From DQG towards DQG+T1+T2, one inequality at a time: acrolein (H₂CCHCHO), (4e, 4o)

The model geometry is planar Cs, with these bond lengths in Å: C1–C2 1.33; C2–C3 1.46; C3–O 1.20; C1–H1 1.08; C1–H2 1.08; C2–H3 1.08; C3–H4 1.11. Angles: C3–C2–C1 122°, O–C3–C2 125°, H3–C2–C1 122°, H1–C1–C2 122°, H2–C1–C2 121°, H4–C3–C2 114°. Dihedrals: O–C3–C2–C1 180°, C3–C2–C1–H1 180°. H is the Coulomb Hamiltonian of 4 electrons in the 4 natural orbitals of a ¹A′ CASSCF/cc-pVDZ solution, with 13 inner orbitals (13 a′) kept full. This finite model is defined by its integrals in double precision, and its lower bounds say nothing about the continuum.

Orbitals (Cs labels; main atomic weights):
1 (a″): π(C–C, C–O); O 2p 32%, C3 2p 32%, C2 2p 22%
2 (a″): π(C1–C2, C3–O); C1 2p 35%, O 2p 31%, C2 2p 27%
3 (a″): π*(C1–C2, C3–O); C1 2p 38%, C3 2p 22%, C2 2p 20%
4 (a″): π*(C–C, C–O); C3 2p 38%, C2 2p 30%, O 2p 16%

The determinant Φ with occupations |2200⟩ lies at −190.7759 hartree. E is H's lowest singlet eigenvalue, in millihartree (mEh) from there, and −E will be called the correlation energy. Starting from the DQG lower bound, how much does each short violated inequality of type T1 or T2 buy?

Energy bounds are rounded outwards (lower ones down, upper ones up). The gaps and percentages that follow come from the printed numbers, and are rounded up where marked ≤.

⟨H⟩ is linear in the one- and two-electron density matrices (the moments), so its minimum under conditions that every state obeys is a lower bound, here certified in interval arithmetic. The minimizing moments are called the optimum. With annihilators a, occupations n = a†a and their total N, ⟨B†B⟩ ≥ 0 for any linear combination B of monomials aa (D), a†a† (Q) or a†a (G). For aaa (T1) or a†aa (T2), the three-electron terms cancel in ⟨B†B + BB†⟩ ≥ 0. The moments are spin-invariant, and obey the sum rules ⟨X(N − 4)⟩ = ⟨XS_z⟩ = 0 for X = 1 or a†a.

Full CI (20 ¹A′ functions) gives a state Ψ with the leading weights |2200⟩ 0.920, |1111⟩ 0.031, |2020⟩ 0.027, |0220⟩ 0.0080, |0202⟩ 0.0054, |2002⟩ 0.0047 and occupations 1.937, 1.900, 0.107, 0.056. Ψ proves E ≤ −62.8978 and is numerically exact, so a lower bound's gap to that is its own slack. DQG gives E ≥ −63.839, a gap of 1.5% of the correlation energy, and DQG+T1+T2 gives E ≥ −62.8979 (≤ 0.00016%, in 0.08 s). Each step below finds a few monomials that expose a violation in the last optimum, imposes the condition on all their combinations (a small block of its matrix), and minimizes again. Progress is given as a share of the way from DQG to DQG+T1+T2. Moments are uncertified, and those of the DQG optimum include the occupations 1.937, 1.899, 0.106, 0.059.

Step 1. The optimum violates T1 on orbitals 1 [π(C–C, C–O)], 2 [π(C1–C2, C3–O)] and 4 [π*(C–C, C–O)]. Take B₁ = a₄↑a₂↑a₁↓ and B₂ = a₄↓a₂↑a₁↑ (braces are anticommutators).
rounded mean of | Ψ | DQG
{B₁†, B₁} = n₁↓n₂↑n₄↑ + (1−n₁↓)(1−n₂↑)(1−n₄↑) = 1 − n₁↓ − n₂↑ − n₄↑ + n₁↓n₂↑ + n₁↓n₄↑ + n₂↑n₄↑ | 0.0129 | 0.0062
{B₂†, B₂} = n₁↑n₂↑n₄↓ + (1−n₁↑)(1−n₂↑)(1−n₄↓) | 0.0005 | 0.0003
{B₁†, B₂} = [n₂↑ + (1−n₂↑)]a†₁↓a†₄↑a₄↓a₁↑ = a†₁↓a†₄↑a₄↓a₁↑ | 0.0025 | 0.0047
In the last column the cross term's size exceeds the Cauchy–Schwarz limit √(0.0062×0.0003) = 0.0014. For B = B₁ − B₂, ⟨B†B + BB†⟩ = 0.0062 + 0.0003 − 2×0.0047 = −0.0029, against 0.0084 in Ψ. Then E ≥ −63.550, up by 0.289, and 31% of the way.

Step 2. The optimum violates T1 on orbitals 1 [π(C–C, C–O)], 2 [π(C1–C2, C3–O)] and 3 [π*(C1–C2, C3–O)]. Take B₁ = a₃↑a₂↓a₁↑ and B₂ = a₃↓a₂↑a₁↑.
rounded mean of | Ψ | after step 1
{B₁†, B₁} = n₁↑n₂↓n₃↑ + (1−n₁↑)(1−n₂↓)(1−n₃↑) = 1 − n₁↑ − n₂↓ − n₃↑ + n₁↑n₂↓ + n₁↑n₃↑ + n₂↓n₃↑ | 0.0129 | 0.0087
{B₂†, B₂} = n₁↑n₂↑n₃↓ + (1−n₁↑)(1−n₂↑)(1−n₃↓) | 0.0005 | 0.0000
{B₁†, B₂} = [n₁↑ + (1−n₁↑)]a†₂↓a†₃↑a₃↓a₂↑ = a†₂↓a†₃↑a₃↓a₂↑ | 0.0025 | 0.0035
In the last column B₂ has a mean square of about zero, which by Cauchy–Schwarz leaves no room for such a cross term. For B = B₁ − 2B₂, ⟨B†B + BB†⟩ = 0.0087 + 4×0.0000 − 4×0.0035 = −0.0053, against 0.0049 in Ψ. Then E ≥ −63.457, up by 0.093, and 41% of the way.

Step 3. The optimum violates T1 on orbitals 1 [π(C–C, C–O)], 2 [π(C1–C2, C3–O)], 3 [π*(C1–C2, C3–O)] and 4 [π*(C–C, C–O)]. Take B₁ = a₂↓a₂↑a₁↑, B₂ = a₃↓a₃↑a₁↑ and B₃ = a₄↓a₄↑a₁↑.
rounded mean of | Ψ | after step 2
{B₁†, B₁} = n₁↑n₂↑n₂↓ + (1−n₁↑)(1−n₂↑)(1−n₂↓) = 1 − n₁↑ − n₂↑ − n₂↓ + n₁↑n₂↑ + n₁↑n₂↓ + n₂↑n₂↓ | 0.9212 | 0.9217
{B₂†, B₂} = n₁↑n₃↑n₃↓ + (1−n₁↑)(1−n₃↑)(1−n₃↓) | 0.0330 | 0.0383
{B₃†, B₃} = n₁↑n₄↑n₄↓ + (1−n₁↑)(1−n₄↑)(1−n₄↓) | 0.0130 | 0.0115
{B₁†, B₂} = [n₁↑ + (1−n₁↑)]a†₂↑a†₂↓a₃↓a₃↑ = a†₂↑a†₂↓a₃↓a₃↑ | −0.1615 | −0.1738
{B₁†, B₃} = [n₁↑ + (1−n₁↑)]a†₂↑a†₂↓a₄↓a₄↑ = a†₂↑a†₂↓a₄↓a₄↑ | −0.0690 | −0.0703
{B₂†, B₃} = [n₁↑ + (1−n₁↑)]a†₃↑a†₃↓a₄↓a₄↑ = a†₃↑a†₃↓a₄↓a₄↑ | 0.0176 | 0.0200
For B = B₁ + 8B₂ − 8B₃, the last column gives ⟨B†B + BB†⟩ = 0.9217 + 64×0.0383 + 64×0.0115 − 16×0.1738 + 16×0.0703 − 128×0.0200 = −0.1071, against 0.1324 in Ψ. Then E ≥ −63.403, up by 0.054, and 46% of the way.

Step 4. The optimum violates T1 on orbitals 1 [π(C–C, C–O)], 2 [π(C1–C2, C3–O)], 3 [π*(C1–C2, C3–O)] and 4 [π*(C–C, C–O)]. Take B₁ = a₄↑a₂↓a₂↑, B₂ = a₄↑a₁↓a₁↑, B₃ = a₄↑a₂↑a₁↓ and B₄ = a₄↑a₃↑a₁↓.
rounded mean of | Ψ | after step 3
{B₁†, B₁} = n₂↑n₂↓n₄↑ + (1−n₂↑)(1−n₂↓)(1−n₄↑) = 1 − n₂↑ − n₂↓ − n₄↑ + n₂↑n₂↓ + n₂↑n₄↑ + n₂↓n₄↑ | 0.03358 | 0.03695
{B₂†, B₂} = n₁↑n₁↓n₄↑ + (1−n₁↑)(1−n₁↓)(1−n₄↑) | 0.01351 | 0.01265
{B₃†, B₃} = n₁↓n₂↑n₄↑ + (1−n₁↓)(1−n₂↑)(1−n₄↑) | 0.01286 | 0.01124
{B₄†, B₄} = n₁↓n₃↑n₄↑ + (1−n₁↓)(1−n₃↑)(1−n₄↑) | 0.00053 | 0.00065
{B₁†, B₂} = [n₄↑ + (1−n₄↑)]a†₂↑a†₂↓a₁↓a₁↑ = a†₂↑a†₂↓a₁↓a₁↑ | 0.01906 | 0.02042
{B₁†, B₃} = −[n₂↑n₄↑ − (1−n₂↑)(1−n₄↑)]a†₂↓a₁↓ = (1 − n₂↑ − n₄↑)a†₂↓a₁↓ | −0.00578 | −0.00554
{B₁†, B₄} = [n₄↑ + (1−n₄↑)]a†₂↑a†₂↓a₃↑a₁↓ = a†₂↑a†₂↓a₃↑a₁↓ | −0.00055 | −0.00036
{B₂†, B₃} = −[n₁↓n₄↑ − (1−n₁↓)(1−n₄↑)]a†₁↑a₂↑ = (1 − n₁↓ − n₄↑)a†₁↑a₂↑ | 0.00135 | 0.00114
{B₂†, B₄} = −[n₁↓n₄↑ − (1−n₁↓)(1−n₄↑)]a†₁↑a₃↑ = (1 − n₁↓ − n₄↑)a†₁↑a₃↑ | −0.00063 | −0.00119
{B₃†, B₄} = [n₁↓n₄↑ − (1−n₁↓)(1−n₄↑)]a†₂↑a₃↑ = −(1 − n₁↓ − n₄↑)a†₂↑a₃↑ | −0.00001 | 0.00028
For B = B₁ − 2B₂ + B₃ − 2B₄, the last column gives ⟨B†B + BB†⟩ = 0.03695 + 4×0.01265 + 0.01124 + 4×0.00065 − 4×0.02042 − 2×0.00554 + 4×0.00036 − 4×0.00114 − 8×0.00119 − 4×0.00028 = −0.00513, against 0.00660 in Ψ. Then E ≥ −63.351, up by 0.052, and 52% of the way.

Step 5. The optimum violates T1 on orbitals 1 [π(C–C, C–O)], 2 [π(C1–C2, C3–O)], 3 [π*(C1–C2, C3–O)] and 4 [π*(C–C, C–O)]. Take B₁ = a₃↑a₂↑a₁↓, B₂ = a₄↑a₁↓a₁↑ and B₃ = a₄↓a₂↑a₁↑.
rounded mean of | Ψ | after step 4
{B₁†, B₁} = n₁↓n₂↑n₃↑ + (1−n₁↓)(1−n₂↑)(1−n₃↑) = 1 − n₁↓ − n₂↑ − n₃↑ + n₁↓n₂↑ + n₁↓n₃↑ + n₂↑n₃↑ | 0.01831 | 0.01724
{B₂†, B₂} = n₁↑n₁↓n₄↑ + (1−n₁↑)(1−n₁↓)(1−n₄↑) | 0.01351 | 0.01297
{B₃†, B₃} = n₁↑n₂↑n₄↓ + (1−n₁↑)(1−n₂↑)(1−n₄↓) | 0.00053 | 0.00054
{B₁†, B₂} = −[n₁↓ + (1−n₁↓)]a†₂↑a†₃↑a₄↑a₁↑ = −a†₂↑a†₃↑a₄↑a₁↑ | −0.01537 | −0.01496
{B₁†, B₃} = [n₂↑ + (1−n₂↑)]a†₁↓a†₃↑a₄↓a₁↑ = a†₁↓a†₃↑a₄↓a₁↑ | −0.00035 | −0.00028
{B₂†, B₃} = [n₁↑ + (1−n₁↑)]a†₁↓a†₄↑a₄↓a₂↑ = a†₁↓a†₄↑a₄↓a₂↑ | 0.00060 | 0.00084
For B = 3B₁ + 4B₂ − 3B₃, the last column gives ⟨B†B + BB†⟩ = 9×0.01724 + 16×0.01297 + 9×0.00054 − 24×0.01496 + 18×0.00028 − 24×0.00084 = −0.00662, against 0.00874 in Ψ. Then E ≥ −63.346, up by 0.005, and 52% of the way.

Step 6. The optimum violates T1 on orbitals 1 [π(C–C, C–O)], 2 [π(C1–C2, C3–O)], 3 [π*(C1–C2, C3–O)] and 4 [π*(C–C, C–O)]. Take B₁ = a₂↓a₂↑a₁↑, B₂ = a₃↓a₃↑a₁↑, B₃ = a₄↑a₃↓a₁↑ and B₄ = a₄↓a₄↑a₁↑.
rounded mean of | Ψ | after step 5
{B₁†, B₁} = n₁↑n₂↑n₂↓ + (1−n₁↑)(1−n₂↑)(1−n₂↓) = 1 − n₁↑ − n₂↑ − n₂↓ + n₁↑n₂↑ + n₁↑n₂↓ + n₂↑n₂↓ | 0.92120 | 0.92119
{B₂†, B₂} = n₁↑n₃↑n₃↓ + (1−n₁↑)(1−n₃↑)(1−n₃↓) | 0.03304 | 0.03587
{B₃†, B₃} = n₁↑n₃↓n₄↑ + (1−n₁↑)(1−n₃↓)(1−n₄↑) | 0.01885 | 0.01753
{B₄†, B₄} = n₁↑n₄↑n₄↓ + (1−n₁↑)(1−n₄↑)(1−n₄↓) | 0.01296 | 0.01267
{B₁†, B₂} = [n₁↑ + (1−n₁↑)]a†₂↑a†₂↓a₃↓a₃↑ = a†₂↑a†₂↓a₃↓a₃↑ | −0.16147 | −0.16815
{B₁†, B₃} = [n₁↑ + (1−n₁↑)]a†₂↑a†₂↓a₄↑a₃↓ = a†₂↑a†₂↓a₄↑a₃↓ | −0.01603 | −0.01292
{B₁†, B₄} = [n₁↑ + (1−n₁↑)]a†₂↑a†₂↓a₄↓a₄↑ = a†₂↑a†₂↓a₄↓a₄↑ | −0.06899 | −0.07182
{B₂†, B₃} = −[n₁↑n₃↓ − (1−n₁↑)(1−n₃↓)]a†₃↑a₄↑ = (1 − n₁↑ − n₃↓)a†₃↑a₄↑ | 0.00645 | 0.00637
{B₂†, B₄} = [n₁↑ + (1−n₁↑)]a†₃↑a†₃↓a₄↓a₄↑ = a†₃↑a†₃↓a₄↓a₄↑ | 0.01765 | 0.01916
{B₃†, B₄} = −[n₁↑n₄↑ − (1−n₁↑)(1−n₄↑)]a†₃↓a₄↓ = (1 − n₁↑ − n₄↑)a†₃↓a₄↓ | 0.00105 | 0.00106
For B = B₁ + 8B₂ − 2B₃ − 6B₄, the last column gives ⟨B†B + BB†⟩ = 0.92119 + 64×0.03587 + 4×0.01753 + 36×0.01267 − 16×0.16815 + 4×0.01292 + 12×0.07182 − 32×0.00637 − 96×0.01916 + 24×0.00106 = −0.05153, against 0.01060 in Ψ. Then E ≥ −63.274, up by 0.072, and 60% of the way.

Step 7. The optimum violates T1 on orbitals 1 [π(C–C, C–O)], 2 [π(C1–C2, C3–O)], 3 [π*(C1–C2, C3–O)] and 4 [π*(C–C, C–O)]. Take B₁ = a₄↑a₁↓a₁↑, B₂ = a₃↑a₂↓a₁↑ and B₃ = a₄↑a₃↑a₂↓.
rounded mean of | Ψ | after step 6
{B₁†, B₁} = n₁↑n₁↓n₄↑ + (1−n₁↑)(1−n₁↓)(1−n₄↑) = 1 − n₁↑ − n₁↓ − n₄↑ + n₁↑n₁↓ + n₁↑n₄↑ + n₁↓n₄↑ | 0.01351 | 0.01310
{B₂†, B₂} = n₁↑n₂↓n₃↑ + (1−n₁↑)(1−n₂↓)(1−n₃↑) | 0.01286 | 0.01116
{B₃†, B₃} = n₂↓n₃↑n₄↑ + (1−n₂↓)(1−n₃↑)(1−n₄↑) | 0.00053 | 0.00046
{B₁†, B₂} = [n₁↑ + (1−n₁↑)]a†₁↓a†₄↑a₃↑a₂↓ = a†₁↓a†₄↑a₃↑a₂↓ | 0.01297 | 0.01212
{B₁†, B₃} = [n₄↑ + (1−n₄↑)]a†₁↑a†₁↓a₃↑a₂↓ = a†₁↑a†₁↓a₃↑a₂↓ | −0.00027 | −0.00002
{B₂†, B₃} = [n₂↓n₃↑ − (1−n₂↓)(1−n₃↑)]a†₁↑a₄↑ = −(1 − n₂↓ − n₃↑)a†₁↑a₄↑ | −0.00030 | −0.00076
For B = B₁ − B₂ − B₃, the last column gives ⟨B†B + BB†⟩ = 0.01310 + 0.01116 + 0.00046 − 2×0.01212 + 2×0.00002 − 2×0.00076 = −0.00100, against 0.00090 in Ψ. Then E ≥ −63.249, up by 0.025, and 63% of the way.

Step 8. The optimum violates T1 on orbitals 1 [π(C–C, C–O)], 2 [π(C1–C2, C3–O)], 3 [π*(C1–C2, C3–O)] and 4 [π*(C–C, C–O)]. Take B₁ = a₄↓a₄↑a₃↑, B₂ = a₃↑a₁↓a₁↑, B₃ = a₄↑a₁↓a₁↑ and B₄ = a₃↑a₂↓a₂↑, with {B₃†, B₄} = 0.
rounded mean of | Ψ | after step 7
{B₁†, B₁} = n₃↑n₄↑n₄↓ + (1−n₃↑)(1−n₄↑)(1−n₄↓) = 1 − n₃↑ − n₄↑ − n₄↓ + n₃↑n₄↑ + n₃↑n₄↓ + n₄↑n₄↓ | 0.92121 | 0.92361
{B₂†, B₂} = n₁↑n₁↓n₃↑ + (1−n₁↑)(1−n₁↓)(1−n₃↑) | 0.03359 | 0.03442
{B₃†, B₃} = n₁↑n₁↓n₄↑ + (1−n₁↑)(1−n₁↓)(1−n₄↑) | 0.01351 | 0.01312
{B₄†, B₄} = n₂↑n₂↓n₃↑ + (1−n₂↑)(1−n₂↓)(1−n₃↑) | 0.01350 | 0.01306
{B₁†, B₂} = [n₃↑ + (1−n₃↑)]a†₄↑a†₄↓a₁↓a₁↑ = a†₄↑a†₄↓a₁↓a₁↑ | −0.07615 | −0.08069
{B₁†, B₃} = −[n₄↑ + (1−n₄↑)]a†₃↑a†₄↓a₁↓a₁↑ = −a†₃↑a†₄↓a₁↓a₁↑ | 0.02288 | 0.02419
{B₁†, B₄} = [n₃↑ + (1−n₃↑)]a†₄↑a†₄↓a₂↓a₂↑ = a†₄↑a†₄↓a₂↓a₂↑ | −0.06899 | −0.07194
{B₂†, B₃} = [n₁↑n₁↓ − (1−n₁↑)(1−n₁↓)]a†₃↑a₄↑ = −(1 − n₁↑ − n₁↓)a†₃↑a₄↑ | −0.00748 | −0.00746
{B₂†, B₄} = [n₃↑ + (1−n₃↑)]a†₁↑a†₁↓a₂↓a₂↑ = a†₁↑a†₁↓a₂↓a₂↑ | 0.01906 | 0.01932
For B = B₁ − 10B₂ − 7B₃ + 19B₄, the last column gives ⟨B†B + BB†⟩ = 0.92361 + 100×0.03442 + 49×0.01312 + 361×0.01306 + 20×0.08069 − 14×0.02419 − 38×0.07194 − 140×0.00746 − 380×0.01932 = −0.12143, against 0.10676 in Ψ. Then E ≥ −63.239, up by 0.010, and 64% of the way.

Some later steps, taken in the same way:
step | type | the block's lowest eigenvalue | E ≥ | of the way | gap over −E
10 | T1 | −0.00011 | −63.221 | 66% | 0.51%
15 | T1 | −0.00020 | −63.163 | 72% | 0.42%
20 | T1 | −0.00012 | −63.120 | 76% | 0.35%
30 | T1 | −0.000030 | −63.095 | 79% | 0.31%
38 | T1 | −0.000006 | −63.090 | 80% | 0.31%

At step 10, withdrawing the block of step 1, 2, 3, 4, 5, 6, 7 or 8 would cost 0.017, 0.008, under 0.001, 0.026, 0.006, 0.056, 0.001 or 0.014 mEh. After step 38 the search finds nothing more to add. After step 38, the whole matrices still have an eigenvalue of −0.00086 in T1 and −0.0013 in T2.